A Delsarte–Yudin test of an eigenspace embedding of the Conway–Smith graph as a ground state of 1/r on S²⁹

N = 63 classical particles lie on the unit sphere in ℝ³⁰, and r is the chord between two. The energy E sums 1/r over all 1953 pairs, and E₀ is its minimum. The candidate is the vertices of the Conway–Smith graph, which is distance-regular with intersection array {10, 6, 4, 1; 1, 2, 6, 10}, projected on the eigenspace −2 of its adjacency matrix and normalized.

Bounds are rounded outwards (lower ones down, upper ones up). Unlike other decimals, differences from a bound (also as percentages) use its printed value, and shares of the slack are rounded so that they add up.

A vertex has 10, 30, 20, 2 others at graph distances 1, 2, 3, 4. The eigenvalue equation for the inner products t_i at distance i reads 10t₁ = −2, 1 + 3t₁ + 6t₂ = −2t₁, 2t₁ + 4t₂ + 4t₃ = −2t₂, 6t₂ + 3t₃ + t₄ = −2t₃, so they are −1/5, 0, 1/10, −1/2. Their squares sum to 21/10 over all vertices, which confirms the dimension 63/(21/10) = 30.

With t = x·y = 1 − r²/2, a pair has f(t) = 1/(2 − 2t)^(1/2). The zonal polynomials of S²⁹ are P₁ = t, P₂ = (30t² − 1)/29, P₃ = (32t³ − 3t)/29, P₄ = (1088t⁴ − 192t² + 3)/899, … Decimals are calculated from unrounded values, and then rounded.
t | partners n | f | P₂ | P₃ | P₄
−1/2 | 2 | 0.5773503 | 13/58 | −5/58 | 23/899
−1/5 | 10 | 0.6454972 | 1/145 | 43/3625 | −1837/561875
0 | 30 | 0.7071068 | −1/29 | 0 | 3/899
1/10 | 20 | 0.745356 | −7/290 | −67/7250 | 743/561875
So E/N = ½ Σ n f = 21.865. The candidate's structure factors S_k = 1 + Σ n P_k are S₁ = 0, S₂ = 0, S₃ = 552/725, S₄ = 4437/3875, so it's a 2-design. Any configuration's S_k are sums of squares, and for h = Σ c_k P_k,
2E/N = 63c₀ − h(1) + Σ n (f − h) + Σ_(k≥1) c_k S_k.
A bound needs h ≤ f and c₁, c₂, … ≥ 0.

Interpolating f at its own −1/2, −1/2, −1/5, −1/5, 0, 0, 1/10, 1/10 gives Newton coefficients 0.5773503, 0.1924501, 0.1156881, 0.0788248, 0.06682042, 0.05891905, 0.05863812, 0.05948804, and h = 0.7166141 + 0.3768267 P₁ + 0.2942458 P₂ + 0.2481525 P₃ + 0.2046418 P₄ + 0.1505399 P₅ + 0.08672812 P₆ + 0.03225204 P₇. It proves E₀/N ≥ 21.5183, and misses the candidate by (c₃S₃ + c₄S₄ + c₅S₅ + c₆S₆ + c₇S₇)/2 ≈ 0.347.

In an ideal 3-design, the 62 partners would have Σt = −1, Σt² = 11/10, Σt³ = −1. Gauss quadrature puts them at the roots of 320t² + 290t − 1, that is at −0.9097, 0.0034, with weights 1.33, 60.67. Let h touch f nearby. The divided differences of f at −6/7, −6/7, 0, 0 are
order 0: 0.5188745, 0.5188745, 0.7071068, 0.7071068
order 1: 0.139697, 0.2196043, 0.3535534
order 2: 0.0932252, 0.1562739
order 3: 0.07355686
Newton's products expand as
t + 6/7 = 6/7 + P₁
(t + 6/7)² = 1129/1470 + (12/7) P₁ + (29/30) P₂
(t + 6/7)²t = 2/35 + (1299/1568) P₁ + (58/35) P₂ + (29/32) P₃
So h = 0.7144175 + 0.3604493 P₁ + 0.2120119 P₂ + 0.0666609 P₃. The slack f − h = (t + 6/7)²t² f⁽⁴⁾(ξ)/24 is nonnegative, like every derivative of f. Hence E₀/N ≥ (63c₀ − h(1))/2 ≈ (63 × 0.7144175 − 1.35354)/2, and
21.8273 ≤ E₀/N ≤ 21.8650.

These bounds differ by 0.0377, which is 11% of the 0.351 saved over random positions. Of the slack, 3.7% comes from t = −1/2, 12.2% from t = −1/5, 16.7% from t = 1/10 and 67.4% from S₃. The candidate is not a ground state: numerical descent reaches a verified E/N ≤ 21.8307, which is below the candidate's E/N by 0.0343, or 91% of the gap. So 21.8273 ≤ E₀/N ≤ 21.8307.

Lower degrees give 21.74 (degree 1, contacts at −0.016) and 21.824 (degree 2, contacts at −1, 0.002).